Random isotopes in a harmonic triangular lattice: the zero-point energy

Atoms of mass 1 on the infinite triangular lattice have one displacement x each. A site has 6 neighbours. A bond costs ½K(x_i − x_j)², with K = 1. Independently, with probability 3/4, each atom has its mass multiplied by 3.
Bound the quantum ground-state energy per atom, e, with ħ = 1.

Bounds and ranges, including those in percent, are rounded outwards (lower ends down, upper ends up). Gaps and other percentages come from the printed bounds.

Let ξ = 1 or 1/3 be the factor on an atom's inverse mass, so that ξ_k = ⟨ξᵏ⟩ = 1/2, 1/3, 5/18, 7/27, 41/162. With D the force-constant matrix in mass-weighted coordinates, e = ½ tr √D per atom. This is 1.185221 to 1.185242 if every ξ = 1, and 0.684287 to 0.684300 if every ξ = 1/3. It is jointly concave in the ξ's and, as a trace norm, jointly convex in their square roots. By Jensen's inequality, the uniform crystal with ξ = 1/2 gives e ≤ 0.83810, and that with ξ = 0.4665 ≤ ⟨√ξ⟩² gives e ≥ 0.80951. The latter is also the energy of two pure domains, up to rounding, and in that form e ≥ 1/4 × 1.185221 + 3/4 × 0.684287 ≥ 0.80952.

At most μ₀ = 1 mode per atom can have ω > 0. The moments μ_k = tr Dᵏ per atom are sums over closed walks on the atoms. Staying has the weight 6/m, and stepping along a bond −K/m. Using one atom j times brings a factor ξ_j:
μ₁ = 6ξ₁ = 3
μ₂ = 36ξ₂ + 6ξ₁² = 27/2
μ₃ = 216ξ₃ + 108ξ₁ξ₂ − 12ξ₁³ = 153/2
μ₄ = 1296ξ₄ + 864ξ₁ξ₃ + 438ξ₂² − 228ξ₁²ξ₂ + 24ξ₁⁴ = 2923/6
μ₅ = 7776ξ₅ + 6480ξ₁ξ₄ + 6660ξ₂ξ₃ − 1260ξ₁²ξ₃ − 1320ξ₁ξ₂² + 480ξ₁³ξ₂ − 60ξ₁⁵ = 78767/24

Now 2e sums ω over the modes, and μ_k sums ω²ᵏ. By Hölder's inequality, e ≤ ½√(μ₀μ₁) ≤ 0.8661 and e ≥ ½√(μ₁³/μ₂) ≥ 0.7071. Polynomials that are nonnegative for ω ≥ 0 and have no odd power beyond ω, summed over the modes, do better:
(ω − 1.5)²(ω − 2.5)²(ω² + 8ω + 19.75) = ω⁶ − 20.75ω⁴ + 238.1875ω² − 480ω + 277.734375 ≥ 0, so 960e ≤ 277.734375μ₀ + 238.1875μ₁ − 20.75μ₂ + μ₃, or e ≤ 0.8216.
ω(ω − 1.5)²(ω − 2.5)²(316ω³ + 2528ω² + 7201ω + 7680) = 316ω⁸ − 5597ω⁶ + 36387.25ω⁴ − 129135.9375ω² + 108000ω ≥ 0, so 216000e ≥ 129135.9375μ₁ − 36387.25μ₂ + 5597μ₃ − 316μ₄, or e ≥ 0.7889.

Such polynomials with n double roots need the moments up to μ_2n, and the best roots are Gauss nodes. The moments are exact, from an expansion in the fluctuations of ξ with the listed number of terms.
n | μ_2n/μ_(2n−1) | terms | e ≥ | e ≤ | gap/upper bound | seconds from n − 1 to n
2 | 6.37 | 188 | 0.7909 | 0.8200 | 3.5% | 0.003
3 | 6.94 | 1410 | 0.8009 | 0.8142 | 1.6% | 0.004
4 | 7.16 | 9390 | 0.8063 | 0.8121 | 0.71% | 0.01
5 | 7.30 | 59380 | 0.8079 | 0.8115 | 0.44% | 0.1
6 | 7.40 | 365496 | 0.80896 | 0.81106 | 0.26% | 0.8
7 | 7.49 | 2212906 | 0.80949 | 0.81091 | 0.18% | 6
The moments haven't caught up with the lower bound from uniform crystals, and 0.80952 ≤ e ≤ 0.81091.

The random mixture lies at most 0.18% above two pure domains. At other probabilities, with n = 6 or the domains for the lower bound:
probability | μ₁ | μ₂ | e ≥ | e ≤ | excess over domains
0.1 | 5.6 | 2852/75 | 1.13512 (domains) | 1.13602 | at most 0.079%
0.25 | 5 | 193/6 | 1.05998 (domains) | 1.06152 | at most 0.15%
0.5 | 4 | 68/3 | 0.93475 (domains) | 0.93668 | at most 0.21%
0.9 | 2.4 | 8.16 | 0.73438 (domains) | 0.73538 | at most 0.14%